Weighted clusters for the spin-1/2 ring-exchange model on a bond-depleted simple cubic lattice, J = (1, 0.3, 1, 0.5), K = 0.1

Spins 1/2 sit on an infinite simple cubic lattice with 1/4 of its bonds removed. Its 3D cell has eight sites (A1 to A4, B1 to B4), and A4(1,0,0) is A4 shifted by (1,0,0) cells. Each cell's 18 bonds form four symmetry classes:
class 1, J₁ = 1: A1–A4(1,0,0), A2–A3 (making dimers)
class 2, J₂ = 0.3: B1–B3, B1–B3(1,0,0), B2–B4, B2–B4(0,−1,0) (making chains)
class 3, J₃ = 1: A1–A4, A1–A4(1,−1,0), A2–A3(1,0,0), A2–A3(0,−1,0) (making chains)
class 4, J₄ = 0.5: A1–B1, A1–B4(0,−1,−1), A2–B1, A2–B2, A3–B3, A3–B4, A4–B2(−1,0,−1), A4–B3 (making chains)
H = Σ J Sᵢ·Sⱼ + K Σ R counts each bond once, with K = 0.1 and ħ = 1. Each cell has a term R on the rings A1–A4(1,0,0)–B2(0,0,−1)–B4(0,−1,−1), A1–A4(1,0,0)–B3(1,0,0)–B1, A2–A3–B3–B1 and A2–A3–B4–B2. It is the cyclic permutation of the four spins plus its inverse. Bound the ground-state energy per site, e.

Bounds are rounded outwards (lower ones down, upper ones up). Unless stated otherwise, gaps and percentages come from the printed numbers.

Let c₁, c₂, c₃, c₄ be the means of ⟨S·S⟩ over each class and r that of ⟨R⟩ over the rings. Then e = 0.25 c₁ + 0.15 c₂ + 0.5 c₃ + 0.5 c₄ + 0.05 r. One bond has S·S = −3/4, 1/4 at total spin 0, 1, with levels −0.75, 0.25 in classes 1 and 3; −0.225, 0.075 in class 2; −0.375, 0.125 in class 4. R lies between −2 and 2. Term by term, e ≥ −(3/4) × 0.75 − (1/2) × 0.225 − 0.375 − (1/2) × 0.2 = −1.1500.

Any state bounds e from above. These repeat a unit along the given cell vectors, perhaps with commuting or disjoint gates on top, so that interval arithmetic can evaluate them on the infinite lattice.
optimized unit | repeated by | e ≤
16 unentangled spins | (1,1,2) (1,0,0) (0,1,0) | −0.35 + 10⁻⁶
one 16-site cluster | (1,1,2) (1,0,0) (0,1,0) | −0.3939
one 16-site cluster joined by three 4-site and two 2-site gates | (1,1,2) (1,0,0) (0,1,0) | −0.4200

For Anderson's cluster bound, spread one cell's total couplings, 2 for c₁, 1.2 for c₂, 4 for c₃, 4 for c₄ and 0.4 for r, over the matching terms in a cluster, to make an operator W. Averaged over its symmetry copies, ⟨W⟩ = 8e in the ground state, so e ≥ λ/8 for its lowest eigenvalue λ. The weights can be tuned, and other terms added with weights that cancel over equivalent places, since neither changes that average. These are six of 50 clusters tried with tuned weights, each the best trade-off of bound and simplicity in its size range, except III, picked as a weaker contrast:
I, a class-4 bond with five of its seven neighbours: A1, B1, A4(1,0,0), B3(1,0,0), A4, A4(1,−1,0), B4(0,−1,−1)
II, a class-4 bond with six of its seven neighbours and one further site: A1, B1, A4, B3, A4(1,0,0), B3(1,0,0), A4(1,−1,0), B4(0,−1,−1), B2(0,0,−1)
III, a class-1 bond with four of its eight neighbours and four further sites: A1, A4(1,0,0), B1, B2(0,0,−1), B3(1,0,0), B4(0,−1,−1), A2, A2(0,0,−1), A3(1,0,0), A3(0,−1,−1)
IV, a class-4 bond with its seven neighbours and two further sites: A1, B1, A4, B3, A4(1,0,0), B3(1,0,0), A4(1,−1,0), A2, B4(0,−1,−1), A3, B2(0,0,−1)
V, a class-4 bond with its seven neighbours and four further sites: A1, B1, A4, B3, A4(1,0,0), B3(1,0,0), A4(1,−1,0), A2, B4(0,−1,−1), A3, B2(0,−1,−1), B2(0,0,−1), B3(1,−1,0)
VI, a class-4 bond with its seven neighbours and five further sites: A1, B1, A4, B3, A4(1,0,0), B3(1,0,0), A4(1,−1,0), A2, B4(0,−1,−1), A3, A3(1,0,0), B2(0,−1,−1), B2(0,0,−1), B3(1,−1,0)

The table has certified lower bounds on e, with the number of free weights in brackets. The gap is from a row's best bound to the best trial state's energy, relative to 0.4325, that state's depth below the infinite-temperature energy 0.0125.
cluster | sites | bonds by class | equal weights | tuned weights | added pair terms | added four-site terms | gap | seconds
I | 7 | 1+1+2+3 | −0.5164 | −0.5054 (3) | −0.5032 (8) | −0.4988 (28) | 18% | 0.2
II | 9 | 1+3+2+5 | −0.5311 | −0.4947 (8) | −0.4933 (19) | −0.4929 (126) | 17% | 8
III | 10 | 1+2+2+8 | −0.6557 | −0.6556 (1) | none free | none free | 54% | 0.2
IV | 11 | 2+3+2+7 | −0.5566 | −0.4908 (12) | −0.4818 (30) | not run | 14% | 3
V | 13 | 2+4+2+9 | −0.5533 | −0.4886 (15) | −0.4805 (42) | not run | 14% | 17
VI | 14 | 2+4+3+10 | −0.5494 | −0.4885 (17) | −0.4792 (52) | not run | 14% | 29
On VI, tuned weights close 47% of the gap from −0.5494 and added pair terms 7.2%. The 9 sites of II beat the 10 of III by 0.1627.

Number the sites of IV from 1 to 11. Each row's terms share its weight evenly.
for | terms | equal weight | mean in a ground state of that W | tuned weight
c₁ | 1–5 | 1 | −0.155 | 1.88
c₁ | 8–10 | 1 | −0.634 | 0.12
c₂ | 2–4 | 0.4 | −0.208 | 0.49
c₂ | 2–6 | 0.4 | −0.425 | 0.53
c₂ | 9–11 | 0.4 | −0.503 | 0.18
c₃ | 1–3 | 2 | −0.403 | 2
c₃ | 1–7 | 2 | −0.545 | 2
c₄ | 1–2 | 4/7 | −0.141 | 1.86
c₄ | 1–9 | 4/7 | −0.138 | 1.51
c₄ | 2–8 | 4/7 | −0.241 | 0.25
c₄ | 3–4 | 4/7 | −0.521 | 0.03
c₄ | 4–10 | 4/7 | −0.212 | 0.16
c₄ | 5–6 | 4/7 | −0.454 | 0.12
c₄ | 5–11 | 4/7 | −0.409 | 0.07
r | 1–5–6–2 | 2/15 | −0.315 | 0.17
r | 1–5–11–9 | 2/15 | −0.326 | 0.15
r | 8–10–4–2 | 2/15 | −0.139 | 0.08
Equal weights let c₄ be −0.521 on 3–4 but −0.138 on the equivalent 1–9. Tuning gives these two terms the weights 0.030 and 1.5, and both means become −0.299 in a mixture of the tuned W's lowest states. For total Sᶻ = 1/2, 3/2, 5/2, 7/2, 9/2, W's lowest levels are −3.9258, −3.8918, −3.8079, −3.5836, −2.8123, and no other sector goes below the least of them. With these rounded weights, interval Cholesky factorization proves W ≥ −3.9259, so e ≥ −0.4908.

That optimum still tells apart operators that the lattice makes equivalent. Added terms equalize the sets (a), (b) and (c) in turn, each the best of up to four tried, using six of the 18 further free weights.
set | added terms | mean just before its turn | weight
(a) | S·S on 1–10 | −0.153 | 0.56
(a) | S·S on 3–8 | −0.309 | −0.29
(a) | S·S on 5–8 | −0.357 | −0.27
(b) | S·S on 1–4 | 0.214 | −0.15
(b) | S·S on 2–3 | 0.225 | −0.21
(b) | S·S on 6–8 | 0.192 | −0.45
(b) | S·S on 7–9 | 0.241 | 0.81
(c) | S·S on 1–8 | 0.174 | −0.4
(c) | S·S on 3–10 | 0.223 | 0.4
The 17 earlier weights are now 1.93, 0.07, 0.49, 0.59, 0.12, 1.99, 2.01, 1.79, 1.57, 0.29, −0.01, 0.16, 0.19, 0.01, 0.2, 0.12, 0.08. With this rounding, W ≥ −3.8638, so e ≥ −0.4830, a gain of 0.0078. With unrounded weights, the three steps bring 46%, 32% and 22% of the gain. The table's −0.4818 comes from a separate certificate, with all 30 free weights tuned to seven decimals.

The best lower bound is the table's entry for VI with added pair terms, whose certificate isn't printed. So −0.4792 ≤ e ≤ −0.4200, which is 0.0700 to 0.1292 below the unentangled state's −0.35.
uncertified mean | optimum of cluster VI | best trial state | difference × coefficient in e
c₁ | −0.3261 | −0.3321 | −0.0015
c₂ | −0.3771 | −0.3134 | 0.0096
c₃ | −0.3814 | −0.2795 | 0.0510
c₄ | −0.2868 | −0.2997 | −0.0065
r | −0.1398 | −0.0092 | 0.0065
The last column adds up to 0.0591, which differs from cluster VI's gap of 0.0592 owing to rounding.

Retuning cluster V, without added terms, at other values of K gives these bounds, beside some of its uncertified means:
K | e ≥ | r
−0.5 | −0.6904 | 1.13
−0.3 | −0.5873 | 0.92
−0.1 | −0.5118 | 0.56
0.3 | −0.5467 | −0.97
0.5 | −0.6748 | −1.45
0.9 | −0.9824 | −1.58
Used as a trial state at another K, the original ground state has energy e + (0.5 r)(K − 0.1), which can't be below that row's bound. Since e ≤ −0.4200, K = 0.3 gives r ≥ (−0.5467 + 0.4200)/0.1 ≥ −1.267 and K = −0.3 gives r ≤ (−0.5873 + 0.4200)/(−0.2) ≤ 0.837.